Heat-bath dynamics of a binary source with two bits of memory

A doubly infinite stationary sequence of bits continues with a 1 after 00, 01, 10 and 11 with probabilities 2/3, 3/4, 3/4 and 1/4. At rate 1 each site is redrawn given all the others. Bound the generator's gap Δ in equilibrium.

All bounds are rounded outwards (lower ones down, upper ones up), and net rates are rounded down. The percentage width comes from the printed bounds, as does the percentage after “at least”, which is rounded down.

Minus the generator is H = Σhᵢ, with projectors hᵢ = 1 − (conditional average over site i). In each context, with a dot for that site, the odds of 0:1 are
8:9 in 00·00 10·11 11·01
16:27 in 00·01 10·00
4:27 in 00·10 01·00
4:3 in 00·11 11·00
8:81 in 01·01 10·10
1:3 in 01·10
3:1 in 01·11 11·10
32:81 in 10·01
27:1 in 11·11

Path coupling gives Δ ≥ κ if a one-site difference between two copies always heals faster, by κ, than it spreads. It spreads to a neighbour at the difference of that neighbour's two flip rates. The worst contexts, one for each net rate:
context | healing rate | spreading rates at offsets −2,−1,1,2 | net
0111·1101 | 1 | 1/2, 235/476, 235/356, 576/1513 | −1.04
1011·1101 | 1 | 576/1513, 235/356, 235/356, 576/1513 | −1.09
0011·1110 | 1 | 96/217, 235/356, 235/476, 1/2 | −1.10
0011·1101 | 1 | 96/217, 235/356, 235/356, 576/1513 | −1.15
0011·1100 | 1 | 96/217, 235/356, 235/356, 96/217 | −1.21
So it fails.

On 2 free sites (in parentheses) between fixed ones, the slowest blocks of H are
00(00,01,10,11)00: [[558,−279,−279,0], [−248,707,0,−459], [−248,0,707,−459], [0,−68,−68,136]]/527, eigenvalues 0, 347/527, 707/527, 2
00(00,01,10,11)01 (and 1 more with this spectrum): eigenvalues 0, 0.690, 1.31, 2
01(00,01,10,11)10: [[648,−324,−324,0], [−32,121,0,−89], [−32,0,121,−89], [0,−267,−267,534]]/356, eigenvalues 0, 121/356, 591/356, 2
01(00,01,10,11)11 (and 1 more with this spectrum): [[2178/1513,−9/17,−81/89,0], [−8/17,49/68,0,−1/4], [−8/89,0,313/2492,−1/28], [0,−3/4,−27/28,12/7]], eigenvalues 0, 0.429, 1.57, 2
10(00,01,10,11)01: [[4806,−2403,−2403,0], [−1424,4907,0,−3483], [−1424,0,4907,−3483], [0,−344,−344,688]]/3827, eigenvalues 0, 0.718, 1.28, 2
11(00,01,10,11)11: [[504,−252,−252,0], [−224,241,0,−17], [−224,0,241,−17], [0,−459,−459,918]]/476, eigenvalues 0, 241/476, 711/476, 2

On 3 free sites, the slowest blocks of H are
00(000,001,010,011,100,101,110,111)00: eigenvalues 0, 0.604, 0.878, 1.20, 1.92, …
00(000,001,010,011,100,101,110,111)10 (and 1 more with this spectrum): eigenvalues 0, 0.382, 0.874, 1.41, 1.64, …
00(000,001,010,011,100,101,110,111)11 (and 1 more with this spectrum): eigenvalues 0, 0.433, 0.984, 1.34, 1.73, …
01(000,001,010,011,100,101,110,111)01 (and 1 more with this spectrum): eigenvalues 0, 0.370, 0.884, 1.45, 1.68, …
01(000,001,010,011,100,101,110,111)10: eigenvalues 0, 0.405, 0.688, 1.61, 1.80, …
01(000,001,010,011,100,101,110,111)11 (and 1 more with this spectrum): eigenvalues 0, 0.501, 0.831, 1.49, 1.60, …
10(000,001,010,011,100,101,110,111)11 (and 1 more with this spectrum): eigenvalues 0, 0.429, 0.978, 1.38, 1.75, …
11(000,001,010,011,100,101,110,111)11: eigenvalues 0, 0.577, 0.910, 1.38, 1.52, …

A short certificate, checked exactly, is M = 0.5{h₁,h₂} + 0.5{h₂,h₃} + {h₁,h₃} + ΣᵢΣ_P aᵢ(P) Pᵢ ≥ 0, where h = ΣP, with one projector P for each context:
context | a₁, a₂, a₃ | 1 − Σa
00·00 | −0.2, 1.4, −0.27 | 0.07
00·01 | −0.1, 1.8, −0.77 | 0.07
00·10 | 0.6, −0.35, 0.68 | 0.07
00·11 | 0.5, −0.2, 0.63 | 0.07
01·00 | 0.65, −0.35, 0.63 | 0.07
01·01 | 0.2, 0.18, 0.55 | 0.07
01·10 | 0.33, 0.25, 0.35 | 0.07
01·11 | 0.6, 0.3, 0.03 | 0.07
10·00 | −0.8, 1.8, −0.07 | 0.07
10·01 | 0.4, 0.18, 0.35 | 0.07
10·10 | 0.55, 0.18, 0.2 | 0.07
10·11 | 0.4, 0.25, 0.28 | 0.07
11·00 | 0.65, −0.2, 0.48 | 0.07
11·01 | 0.3, 0.25, 0.38 | 0.07
11·10 | 0, 0.32, 0.61 | 0.07
11·11 | 0.25, 0.42, 0.26 | 0.07
The anticommutators have total weight 1 at each distance up to 2, as in H², and farther terms commute and have products ≥ 0. So the translates of M add up to at most H² − 0.07H, and Δ ≥ 0.07.

The transfer matrix on 00, 01, 10, 11 is [[4,8,0,0], [0,0,3,9], [3,9,0,0], [0,0,9,3]]/12. From (x − 1)(48x³ + 20x² + 15x − 2) = 0 its top eigenvalue is 1, with left vector (3, 8, 8, 8) and right (1, 1, 1, 1). So P(000) = 1/27, P(001) = 2/27, P(010) = 2/27, P(011) = 2/9, P(100) = 2/27, P(101) = 2/9, P(110) = 2/9, P(111) = 2/27.

Upper bounds. A test function Σₓe^(ikx)uₓ gives Δ ≤ f/S, its Dirichlet form over its variance, per site. Below, [w] is 1 where the string w occurs and 0 elsewhere. For u = [0] at k = 2π/3, f sums probability × rate × |change|² over one direction of each move that contributes: 00(1→0)00 1/216 × 8/17 × 1; 00(1→0)01 1/72 × 16/43 × 1; 00(1→0)10 1/24 × 4/31 × 1; 00(1→0)11 1/72 × 4/7 × 1; 10(1→0)00 1/72 × 16/43 × 1; 10(1→0)01 1/24 × 32/113 × 1; 10(1→0)10 1/8 × 8/89 × 1; 10(1→0)11 1/24 × 8/17 × 1; 01(1→0)00 1/24 × 4/31 × 1; 01(1→0)01 1/8 × 8/89 × 1; 01(1→0)10 1/24 × 1/4 × 1; 01(1→0)11 1/72 × 3/4 × 1; 11(1→0)00 1/72 × 4/7 × 1; 11(1→0)01 1/24 × 8/17 × 1; 11(1→0)10 1/72 × 3/4 × 1; 11(1→0)11 1/216 × 27/28 × 1. S is the Fourier sum of the covariances at all distances. The best few distinct bounds from each length of string, with k the best multiple of π/2 or π/3 for each u:
u | mean | covariance at distance 0, 1, … | k | S | f | Δ ≤
[0] | 11/27 | 176/729, −40/729, −40/729 | 2π/3 | 3760/7479 | 0.14834 | 0.296
[01] | 8/27 | 152/729, −64/729, −47/1458 | 2π/3 | 3640/7479 | 0.1925 | 0.396
[11] | 8/27 | 152/729, −10/729, −101/1458 | 2π/3 | 3064/7479 | 0.124 | 0.303
[011] | 2/9 | 14/81, −4/81, −4/81 | 2π/3 | 2023/4986 | 0.162 | 0.400
[101] | 2/9 | 14/81, −4/81, −5/648 | 2π/3 | 938/2493 | 0.1195 | 0.318
[0110] | 1/6 | 5/36, −1/36, −1/36, 49/1152 | 2π/3 | 0.3301 | 0.1019 | 0.309
Optimizing u on 3, 4, 5, 7, 9 sites (4, 8, 16, 64, 256 parameters, 0.5 s) gives Δ ≤ 0.228, 0.223, 0.222, 0.221, 0.221 at k = 31π/48.

Lower bounds. Let εₘ be the least nonzero level of m consecutive terms with the worst fixed boundary. Terms more than 2 apart commute, so their products are ≥ 0, and ‖h‖ ≤ 1. Squaring the block and adding its translates, as Knabe did, then gives Δ ≥ (mεₘ − 2²)/(m − 2), which no length below makes positive. More flexibly, a semidefinite program makes Σᵢⱼhᵢhⱼ/(m − |i − j|) − γΣhᵢ/m + Y⊗1 − 1⊗Y ≥ 0 on the block, where Y acts on the excited states of m − 1 terms, within each class of strings that they connect. Over all translates Y cancels and only distant products are missing, so H² ≥ γH and Δ ≥ γ.
m | largest matrix | εₘ ≥ | that boundary | unknowns in Y | γ | seconds
3 | 8 | 0.3701 | 01…01 | 96 | 0.149 | 0.06
4 | 16 | 0.3419 | 00…10 | 448 | 0.187 | 0.1
5 | 32 | 0.2807 | 01…10 | 1920 | 0.201 | 2
6 | 64 | 0.2858 | 01…10 | 7936 | 0.210 | 68
7 | 128 | 0.2654 | 11…11 | – | not run | 0.1
8 | 256 | 0.2536 | 01…11 | – | not run | 0.5

What mattered at m = 5. Each version of that inequality is limited by a worst block state (uncertified), whose products at distance 0, 1, … add up to about the best γ, in units of its energy. With Y = 0 it has 20, 25, 10, 25, 20% of its energy on successive terms, whereas Y forces equal shares.
version | % of its energy in the leading contexts | products by distance | γ
Y = 0 | 01·11: 21.5, 11·10: 21.5, 01·01: 12.9, 10·10: 12.9, the rest: 31.2 | 1.0000, −0.6311, −0.3581, 0.0117, 0.0004 | 0.0228
no products beyond distance 2 | 10·11: 13, 11·01: 13, 01·01: 13, 10·10: 13, the rest: 48 | 1.000, −0.497, −0.334 | 0.169
full | 10·11: 15, 11·01: 15, 01·01: 12, 10·10: 12, the rest: 46 | 1.000, −0.476, −0.339, 0.013, 0.004 | 0.201

So 0.210 ≤ Δ ≤ 0.221, a width of 5.0% of the upper bound. The level ε₈ exceeds Δ by at least 14%.